Adsorbed layer on the two-sublattice honeycomb lattice, with a hard core, V₂′, ε_A and ε_B

The infinite two-sublattice honeycomb lattice consists of the integer points (x, y) with x − y ≡ 1 (type A) or 2 (type B) mod 3, with metric R² = x² + xy + y². Each site has an occupation n = 0 or 1, and H = Σ V nᵢnⱼ, counting each pair once, with couplings labelled by symmetry class. No two particles may form a pair of class 1 or 2. A particle also costs ε_A on type A and ε_B on type B. The particles model adatoms on the fcc (A) and hcp (B) hollows of a (111) face, ignoring any lower symmetry of the substrate.

class | R² | example | pairs per site
1 | 1 | (1,0) to (0,1), A–B | 3/2
2 | 3 | (1,0) to (0,2), A–A | 3/2
2′ | 3 | (2,0) to (0,1), B–B | 3/2

Bound the least energy per site E₀ at each coverage θ from 0 to close packing, for (V₂′, ε_A, ε_B) = (5, 3, 0), (5, 0, 2) and (1, 0, 0).

With spatial averages θ = ⟨n⟩ and P = ⟨nᵢnⱼ⟩, the energy per site is E = (3/2)V₂′P₂′ + (1/2)ε_A θ_A + (1/2)ε_B θ_B. An inequality that holds in every state of a small cluster can be averaged over all the cluster's symmetry images. That makes it a linear constraint on these moments in any configuration, periodic or not. Below, a, b, c, … are the values on a cluster's sites, in order, and brackets give the classes of their pairs. Coexisting domains of two structures attain the chord between their points (θ, E). Kanamori's method proves a chord to be E₀ by writing E minus the chord as a sum of nonnegative terms. Overall θ = (θ_A + θ_B)/2.

For (5, 3, 0), E = (3/2)θ_A + (15/2)P₂′. A search of periodic cells suggests these structures, with moments (θ_A, θ_B, P₂′):
I: the empty lattice; (0, 0, 0); θ = 0, E = 0
II: particles only at (0,1), with periods (3,0), (0,3) (6-site √3×√3 cell); (0, 1/3, 0); θ = 1/6, E = 0
III: particles only at (1,0), (1,2), with periods (2,2), (−2,4) (8-site 2×2 cell); (1/4, 1/4, 0); θ = 1/4, E = 3/8
IV: particles only where 4x − y ≡ 1, 8, 11, 14, 20 mod 21 (14-site √7×√7 cell); (1/7, 4/7, 2/7); θ = 5/14, E = 33/14
V: vacancies on type A and particles on type B; (0, 1, 1); θ = 1/2, E = 15/2

Chord I–II is exact, as E = (3/2)θ_A + (15/2)P₂′ ≥ 0.
On the centred triangle a (1,−1), b (1,0), c (2,0), d (0,1) [types BABB; ab, bc, bd excluded; ac, ad, cd in class 2′], the integer N = a+b+c+d has ⟨N⟩ = θ_A + 3θ_B and ⟨N²⟩ = θ_A + 3θ_B + 6P₂′, so (N−1)(N−2) ≥ 0 gives L₁ = 1 − θ_A − 3θ_B + 3P₂′ ≥ 0.
Chord II–III is exact, as E − ((9/2)θ − 3/4) = (3/4)L₁ + (21/4)P₂′ ≥ 0.
On the centred triangle a (1,0), b (−1,1), c (0,1), d (0,2) [types AABA; all pairs excluded], only one particle fits, so L₂ = 1 − 3θ_A − θ_B ≥ 0.
Chord III–IV is exact, as E − ((37/2)θ − 17/4) = (5/2)L₁ + (7/4)L₂ ≥ 0.
On (1,0), (2,0), (0,1) [types ABB; ab, ac excluded; bc in 2′], (a+b+c−1)(a+b+c−2) ≥ 0 gives L₃ = 1 − θ_A − 2θ_B + P₂′ ≥ 0.
Chord IV–V is exact, as E − (36θ − 21/2) = 3L₂ + (15/2)L₃ ≥ 0.
Also 1/2 − θ = (1/6)L₂ + (1/3)(1 − θ_B), so V is close-packed.

So at chemical potential μ the ground state has θ = 1/6 for 0 < μ < 9/2, θ = 1/4 for 9/2 < μ < 37/2 and θ = 5/14 for 37/2 < μ < 36. A linear program at fixed θ also bounds E₀, starting from the range that the one-site moments leave each term alone (Fréchet's inequalities). The table gives its bound at the θ of II, III, IV and V as larger clusters are admitted, and the worst gap there, relative to |E| = 15/2 of V.

θ | 1/6 | 1/4 | 5/14 | 1/2 | gap
each term alone (Fréchet) | 0 | 0 | 9/28 | 3/4 | 90%
plus L on ≤ 3 sites | 0 | 0 | 9/14 | 3/2 | 80%
plus L on ≤ 4 sites | 0 | 3/8 | 33/14 | 15/2 | 0

For (5, 0, 2), E = θ_B + (15/2)P₂′. The candidates are:
I: θ = 0, E = 0
VI: particles only at (1,0), with periods (3,0), (0,3) (6-site √3×√3 cell); (1/3, 0, 0); θ = 1/6, E = 0
III: θ = 1/4, E = 1/4
IV: θ = 5/14, E = 19/7
V: θ = 1/2, E = 17/2

Chord I–VI is exact, as E = θ_B + (15/2)P₂′ ≥ 0.
Chord VI–III is exact, as E − (3θ − 1/2) = (1/2)L₂ + (15/2)P₂′ ≥ 0.
Chord III–IV is exact, as E − (23θ − 11/2) = (5/2)L₁ + 3L₂ ≥ 0.
Chord IV–V is exact, as E − ((81/2)θ − 47/4) = (17/4)L₂ + (15/2)L₃ ≥ 0.
So θ = 1/6 for 0 < μ < 3, θ = 1/4 for 3 < μ < 23 and θ = 5/14 for 23 < μ < 81/2. At θ = 1/2 the linear program's bound, with Fréchet's inequalities always kept, drops from 17/2 to 0 without L₂. No other single L matters there.

For (1, 0, 0), E = (3/2)P₂′. The candidates are:
I: θ = 0, E = 0
III: θ = 1/4, E = 0
IV: θ = 5/14, E = 3/7
V: θ = 1/2, E = 3/2

Chord I–III is exact, as E = (3/2)P₂′ ≥ 0.
Chord III–IV is exact, as E − (4θ − 1) = (1/2)L₁ + (1/2)L₂ ≥ 0.
Chord IV–V is exact, as E − ((15/2)θ − 9/4) = (3/4)L₂ + (3/2)L₃ ≥ 0.
So θ = 1/4 for 0 < μ < 4 and θ = 5/14 for 4 < μ < 15/2. At θ = 1/2 the linear program's bound drops from 3/2 to 0 without L₂. No other single L matters there.

The searches whose results were kept took under 0.01 s, with candidate clusters and inequalities already listed.